Bosons with pair hopping on the diamond chain at filling 1

Each site of the infinite diamond chain (each hub A is linked to the next through two B sites, which share a rung) holds any number of bosons, n = b†b. An A site (1/3 of all) has 4 side bonds, and a B site has 2 side bonds and 1 rung bond.
H = −Σ_side K_ij − 3 Σ_rung K_ij + Σ u_i, with K_ij = b_i†b_j + (1/8)b_i†²b_j² + h.c. and u = 2n(n − 1).
Bound e, the lowest energy per site at mean density ⟨n⟩ = 1.

Bounds and percentage ranges are rounded outwards (lower ends down, upper ends up). Gaps and other percentages come from the printed numbers.

Anderson's bound writes H as a sum of overlapping cluster Hamiltonians h, each at least its lowest level. A chemical potential handles the density: replacing u by v = u + 2.4n shifts e by 2.4. Each h conserves N = Σ n, so small N can be diagonalized (levels at or near the minimum are rounded down, to certified floors). For the tail of large N, h is bounded by a sum of one-site floors, since K_ij ≤ κ_i + κ_j with κ = (7/8)n + (1/8)n².
A side bond, from A to B, has h = −K₁₂ + ¼v₁ + 0.2v₂. On |0, 2⟩, |1, 1⟩, |2, 0⟩ it is [1.76, −√2, −1/4; −√2, 1.08, −√2; −1/4, −√2, 2.2]. For N = 0…3 the lowest levels are 0, −0.462, −0.6284, −0.477. For whole n the floor is 0.375n² − 0.775n ≥ 0.6n − 1.25 on A and 0.275n² − 0.795n ≥ 0.6n − 1.71 on B, so h ≥ 0.6N − 2.96, which is at least −0.56 from N = 4 on.
A rung bond has h = −3K₁₂ + 0.6(v₁ + v₂). On |1, 1⟩, |2, 0⟩ (symmetrized) it is [2.88, −6; −6, 4.53]. For N = 0…4 the lowest levels are 0, −1.56, −2.3515, −2.327, −1.482. For whole n the floor is 0.825n² − 2.385n ≥ 2n − 5.73 on each end, so h ≥ 2N − 11.46, which is at least −1.46 from N = 5 on.
So e ≥ −2.4 + 4/3 × (−0.6284) + 1/3 × (−2.3515) ≥ −4.022.

For the star of bonds around an A site, let h be 0.77u + 1.23n at the centre, plus the mean of 0.5u + 0.86n − 2.52K over its 4 side neighbours. For N = 0…8 the lowest levels are 0, −0.636, −1.084, −1.4, −1.602, −1.695, −1.681, −1.56, −1.334, and none is below −1.004 from there to N = 13. For whole n the floor is 1.225n² − 2.515n ≥ 0.6n − 1.89 on the centre and 0.17125n² − 0.58625n ≥ 0.6n − 2.0175 on each of 4 tips, so h ≥ 0.6N − 9.96, which is at least −1.56 from N = 14 on.
For the star of bonds around a B site, let h be 0.48u + 1.09n at the centre, plus the mean of 0.115u + 0.615n − 0.74K over its 2 side neighbours, plus 0.27u + 0.94n − 1.5K for its rung neighbour. For N = 0…9 the lowest levels are 0, −0.632, −0.939, −1.063, −1.0721, −0.984, −0.805, −0.539, −0.187, 0.249. For whole n the floor is 0.68n² − 1.83n ≥ 0.3n − 1.54 on the centre, 0.06875n² − 0.13125n ≥ 0.3n − 0.675 on each of 2 tips and 0.3525n² − 0.9125n ≥ 0.3n − 1.015 on one tip, so h ≥ 0.3N − 3.905, which is at least −0.905 from N = 10 on.
The stars add up to H with u replaced by u + 2.46n, so e ≥ −2.46 + 1/3 × (−1.695) + 2/3 × (−1.0721) ≥ −3.740.

Trial states bound e from above. The best Gutzwiller product of one-site states that was found has probabilities P(0), P(1), … ≈ 0.346, 0.454, 0.167, 0.030, 0.003, <0.001, … with |⟨b⟩| = 0.93 on A, and 0.280, 0.450, 0.213, 0.049, 0.007, 0.001, <0.001, … with |⟨b⟩| = 1.01 on B. From its unrounded amplitudes, on-site energy 1.459 and hopping −4.952 give e ≤ −3.493. Products of clusters of 2 and 1 sites, holding all the rung bonds, give −3.539. Matrix-product states of bond dimension 2, 4, 8 and 12 give −3.605, −3.625, −3.626 and −3.627.

In the table, a cluster's bonds first have equal weights within a class, each with its share of its ends. Then each u, n and bond gets its own weight. The chemical potential is optimized for every entry. Sectors up to the listed N (lower for a row's smaller clusters) are certified one by one, on symmetric states, which hold the lowest level by Perron–Frobenius. A double star is a bond and every bond that touches it. A star's rim is the bonds among its tips. 'With all neighbours' adds every adjacent site, and all bonds among them. A ball of radius 2 has the sites within two steps of one, and their bonds. An asterisk means that the tail's floor is reached, so a higher N could do better. Gaps from the reweighted bounds to −3.627 are relative to T = 4.91, the size of the hopping energy in the matrix-product state.
clusters | sites | N ≤ | states in the largest sector | e ≥ (equal) | e ≥ (reweighted) | gap | seconds
bonds | 2, 2 | 24 | 25 | −4.022 | −4.013 | 7.9% | 0.3
triangles | 3 | 8 | 25 | −3.844 | −3.844 | 4.4% | 0.07
two triangles on one bond | 4 | 10 | 91 | −3.754 | −3.754 | 2.6% | 0.1
stars | 5, 4 | 16 | 359 | −3.753 | −3.739 | 2.3% | 1
stars with their rims | 5, 4 | 13 | 386 | −3.741 | −3.715 | 1.8% | 0.5
double stars | 6, 4 | 18 | 18832 | −3.725 | −3.691 | 1.3% | 9
triangles with all neighbours | 6 | 15 | 5016 | −3.704 | −3.690 | 1.3% | 2
bonds with all neighbours | 6, 4 | 15 | 5016 | −3.725 | −3.691 | 1.3% | 2
balls of radius 2 | 7, 8 | 19 | 62701 | −3.683 | −3.664* | 0.75% | 35

For the balls of radius 2, leaving the weights of n, of u or of the bonds unoptimized gives −3.672, −3.680 or −3.680. With all weights free, also making equivalent sites agree on every P(n) up to n = 4 adds nothing visible. Thus −3.664 ≤ e ≤ −3.627, and the Gutzwiller bound is too high by 2.7% to 3.5% of T.

With the hopping scaled by s, using reweighted triangles with all neighbours:
s | e ≥ | Gutzwiller e ≤ | its largest |⟨b⟩|
1/4 | −0.348 | −0.183 | 0.79
1/2 | −1.320 | −1.132 | 0.95
3/4 | −2.476 | −2.277 | 0.99
5/4 | −4.933 (limited by the tail) | −4.746 | 1.02
As e is concave in s, the true hopping energy at s = 1 is at least (−4.933 + 3.627)/0.25 = −5.224 and at most (−3.627 + 1.32)/0.5 = −4.614.